Counting the vibrational levels of ³⁵Cl⁻–¹³²Xe

Let ρ = r/(3.8 Å) > 0 be the scaled separation in ³⁵Cl⁻–¹³²Xe, and u = 1/ρ. Without rotation, in cm⁻¹,

H = −B d²/dρ² + V, B = 0.04224, V = −1190u⁴ + 690u⁶ − 6060u⁸ + 9660u¹⁰ − 5080u¹² + 950u¹⁴.

B belongs to the reduced mass 27.64 daltons. V was fitted to counterpoise-corrected CCSD(T) energies in a diffuse triple-zeta basis from 3.1 to 9.2 Å (rms error 1% of the depth), so its coefficients are not the true long-range constants. The rounded numbers define H, whose continuum starts at 0.

Bound the number N of negative eigenvalues, and the scattering length of this model. All claims are about this model, not about experiment.

Bounds on the scattering length, and figures marked "at least" or "at most", are rounded outwards (lower ones down, upper ones up).

The substitution ψ(ρ) = ρφ(u) turns ⟨H⟩/B into ∫(φ′² + qφ²)du, where bound states have φ(0) = 0, and

q = V/(Bu⁴) ≈ −28170 + 16340u² − 143500u⁴ + 228700u⁶ − 120300u⁸ + 22490u¹⁰.

The long tail is now a finite well, since q ≥ 0 beyond u ≈ 1.18329. Bargmann's bound is the integral of u|q| over that well, about 19723.26 − 8006.39 + 65637.88 − 109876.8 + 64724.44 − 14123.18 = 18079.21, so N ≤ 18079.

The curve Au⁶ − Cu⁴ is solvable at zero energy, by u·exp(−√(A/B)u²/2) times Laguerre polynomials, and gains a level each time C/√(AB) passes 3, 7, 11, …. It lies under V for A = 1400 and C = 2471, as 1281 − 710u² − 6060u⁴ + 9660u⁶ − 5080u⁸ + 950u¹⁰ ≥ 0. Then C/√(AB) = 321.33, so N ≤ 80.

By Sturm's oscillation theorem, N is the number of nodes of the solution of φ″ = qφ that decays into the repulsive wall; it need not vanish at u = 0. Enclose q between staircases and integrate from a point beyond which q ≥ 0. The higher staircase, started with φ = 0, raises H and can only lose nodes. The lower one, started with φ′ = 0, can only gain them. On 4 steps of 0.3, with the phase 0.3√(−q) of each step in units of π:

u | q at most | phase | nodes so far | q at least | phase | nodes so far
1.2 to 0.9 | 2900 | – | 0 | −31500 | 16.95 | 17
0.9 to 0.6 | −31400 | 16.92 | 17 | −34500 | 17.74 | 35
0.6 to 0.3 | −27700 | 15.89 | 33 | −32100 | 17.11 | 52
0.3 to 0 | −27600 | 15.86 | 49 | −28200 | 16.04 | 68

These staircases give 49 ≤ N ≤ 68. Once the two counts agree, no level crosses zero between the staircases, and the scattering length −3.8φ′(0)/φ(0) Å lies between theirs. Starting from u = 1.3:

steps | N | scattering length (Å) | time
16 | 59 to 64 | no bound | 80 ms
64 | 61 to 62 | no bound | 200 ms
256 | 61 to 62 | no bound | 20 ms
1024 | 61 | [−1171, −645] | 80 ms
4096 | 61 | [−922, −801] | 300 ms
16384 | 61 | [−874, −843] | 1.2 s
65536 | 61 | [−862.2, −854.7] | 5.0 s

So ³⁵Cl⁻–¹³²Xe has exactly 61 vibrational levels in this model. Bargmann's integral is 296 times that, and the solvable curve has 19 too many. The semiclassical count, the integer part of ∫√(−q)du/π + 1/4 = 61.797, is right. Gribakin and Flambaum's estimate of the length is −637.816 tan 61.2965817π = −858.34 Å, which is not excluded. Some other isotopes, with 65536 steps:

pair | B | semiclassical | N | scattering length (Å)
³⁵Cl⁻–¹²⁹Xe | 0.04244 | 61.65 | 61 | [−329.5, −326.1]
³⁵Cl⁻–¹³¹Xe | 0.0423 | 61.75 | 61 | [−652.0, −646.5]
³⁷Cl⁻–¹²⁹Xe | 0.04063 | 63.00 | 63 | [42761, 58988]
³⁷Cl⁻–¹³¹Xe | 0.04049 | 63.11 | 63 | [1753, 1777]

Gaps and ratios use the printed bounds unless stated. Intermediate decimals and uncertified values are each rounded from full precision.